Relaxation rate of a facilitated spin chain

In equilibrium the sites of an infinite chain independently hold 0 or 1, with probabilities 1/2 and 1/2. Site i is redrawn at rate 1 if at least one of the sets {i − 1, i + 1}, {i − 1, i + 2}, {i + 1, i + 2} and {i + 1, i + 3} holds only 1's, and is frozen otherwise. Bound the generator's gap Δ.

All bounds are rounded outwards (lower ones down, upper ones up). The percentage width comes from the printed bounds, as does the percentage after “at least”, which is rounded down.

Minus the generator is H = Σhᵢ, where hᵢ = g(1 − average over site i), and the rate g depends on the context, which is written with a dot for that site. A site with 111 on its right is always mobile, so that string can spread to free any site, and only constants are invariant.

On 2 free sites (in parentheses) between fixed ones, the nonzero blocks of H are
0(00,01,10,11)101 (and 3 more with this spectrum): [[1,−1,0,0], [−1,2,0,−1], [0,0,1,−1], [0,−1,−1,2]]/2, characteristic polynomial x(x − 1)(2x² − 4x + 1), eigenvalues 0, (2 − √2)/2, 1, (2 + √2)/2
0(01,10,11)010 (and 4 more with this spectrum): [[1,0,−1], [0,1,−1], [−1,−1,2]]/2, eigenvalues 0, 1/2, 3/2
1(00,01,10,11)101 (and 2 more with this spectrum): [[2,−1,−1,0], [−1,2,0,−1], [−1,0,2,−1], [0,−1,−1,2]]/2, eigenvalues 0, 1 (×2), 2
1(01,11)000 (and 1 more with this spectrum): [[1,−1], [−1,1]]/2, eigenvalues 0, 1

On 3 free sites, the slowest blocks of H are
0(000,001,010,011,100,101,110,111)101 (and 2 more with this spectrum): [[1,−1,0,0,0,0,0,0], [−1,2,0,−1,0,0,0,0], [0,0,2,−1,0,0,−1,0], [0,−1,−1,3,0,0,0,−1], [0,0,0,0,2,−1,−1,0], [0,0,0,0,−1,2,0,−1], [0,0,−1,0,−1,0,3,−1], [0,0,0,−1,0,−1,−1,3]]/2, characteristic polynomial x(x − 1)(2x − 3)(8x⁵ − 52x⁴ + 120x³ − 118x² + 46x − 5), eigenvalues 0, 0.173, 0.587, 1, 1.26, …
0(001,010,011,101,110,111)010 (and 1 more with this spectrum): [[1,0,−1,0,0,0], [0,1,−1,0,0,0], [−1,−1,3,0,0,−1], [0,0,0,1,0,−1], [0,0,0,0,1,−1], [0,0,−1,−1,−1,3]]/2, characteristic polynomial x(2x − 1)²(2x − 3)(2x² − 5x + 1), eigenvalues 0, (5 − √17)/4, 1/2 (×2), 3/2, (5 + √17)/4

Upper bounds. A test function Σₓe^(ikx)uₓ gives Δ ≤ f/S, its Dirichlet form over its variance, per site. Below, [w] is 1 where the string w occurs and 0 elsewhere. For u = [000000] at k = 0, f sums probability × rate × |change|² over one direction of each move that contributes: 00000(1→0)101 1/512 × 1/2 × 1; 00000(1→0)11 1/256 × 1/2 × 1. S is the Fourier sum of the covariances at all distances. The best few distinct bounds from each length of string, with k the best multiple of π/2 or π/3 for each u:
u | mean | covariance at distance 0, 1, … | k | S | f | Δ ≤
[0] | 1/2 | 1/4 | 0 | 1/4 | 9/64 | 9/16
[00] | 1/4 | 3/16, 1/16 | 0 | 5/16 | 5/64 | 1/4
[10] | 1/4 | 3/16, −1/16 | π | 5/16 | 3/16 | 3/5
[000] | 1/8 | 7/64, 3/64, 1/64 | 0 | 15/64 | 3/128 | 1/10
[100] | 1/8 | 7/64, −1/64, −1/64 | π/2 | 9/64 | 7/128 | 7/18
[0000] | 1/16 | 15/256, 7/256, 3/256, 1/256 | 0 | 37/256 | 3/256 | 3/37
[00000] | 1/32 | 31/1024, 15/1024, 7/1024, 3/1024, … | 0 | 83/1024 | 3/512 | 6/83
[000000] | 1/64 | 63/4096, 31/4096, 15/4096, 7/4096, … | 0 | 177/4096 | 3/1024 | 4/59
Optimizing u on 2, 3, 7, 9 sites (2, 4, 64, 256 parameters, 0.5 s) gives Δ ≤ 0.236, 0.0958, 0.0466, 0.0390 at k = 0.

Lower bounds. Let εₘ be the least nonzero level of m consecutive terms with the worst fixed boundary. Terms more than 3 apart commute, so their products are ≥ 0, and ‖h‖ ≤ 1. Squaring the block and adding its translates, as Knabe did, then gives Δ ≥ (mεₘ − 3²)/(m − 3), which no length below makes positive. More flexibly, a semidefinite program makes Σᵢⱼhᵢhⱼ/(m − |i − j|) − γΣhᵢ/m + Y⊗1 − 1⊗Y ≥ 0 on the block, where Y acts on the excited states of m − 1 terms, within each class of strings that they connect. Over all translates Y cancels and only distant products are missing, so H² ≥ γH and Δ ≥ γ.
m | largest matrix | εₘ ≥ | that boundary | unknowns in Y | γ | seconds
4 | 16 | 0.1162 | 0…101 | 290 | fails (≈ −0.17) | 0.1
5 | 32 | 0.0861 | 0…101 | 1272 | fails (≈ −0.026) | 0.8
6 | 64 | 0.0690 | 0…101 | 5325 | 0.000681 | 31
7 | 128 | 0.0579 | 0…101 | – | not run | 0.1
8 | 256 | 0.0503 | 0…101 | – | not run | 0.4

What mattered at m = 6. Each version of that inequality is limited by a worst block state (uncertified), whose products at distance 0, 1, … add up to about the best γ, in units of its energy. With Y = 0 it has 16, 28, 20, 12, 14, 10% of its energy on successive terms (averaged over degenerate states), whereas Y forces equal shares.
version | % of its energy in the leading contexts | products by distance | γ
Y = 0 | 0·111: 38, 0·110: 28, 0·101: 21, 1·011: 7, the rest: 6 | 1.000, −0.663, −0.320, −0.262, 0.049, 0.003 | none
no products beyond distance 3 | 0·110: 32, 0·111: 31, 0·101: 21, 1·011: 8, the rest: 8 | 1.000, −0.545, −0.398, −0.138 | none
full | 0·111: 38, 0·110: 32, 0·101: 20, 1·011: 4, the rest: 6 | 1.0000, −0.7086, −0.2191, −0.1073, 0.0279, 0.0078 | 0.000681

So 0.000681 ≤ Δ ≤ 0.0390, a width of 98% of the upper bound. The level ε₈ exceeds Δ by at least 28%.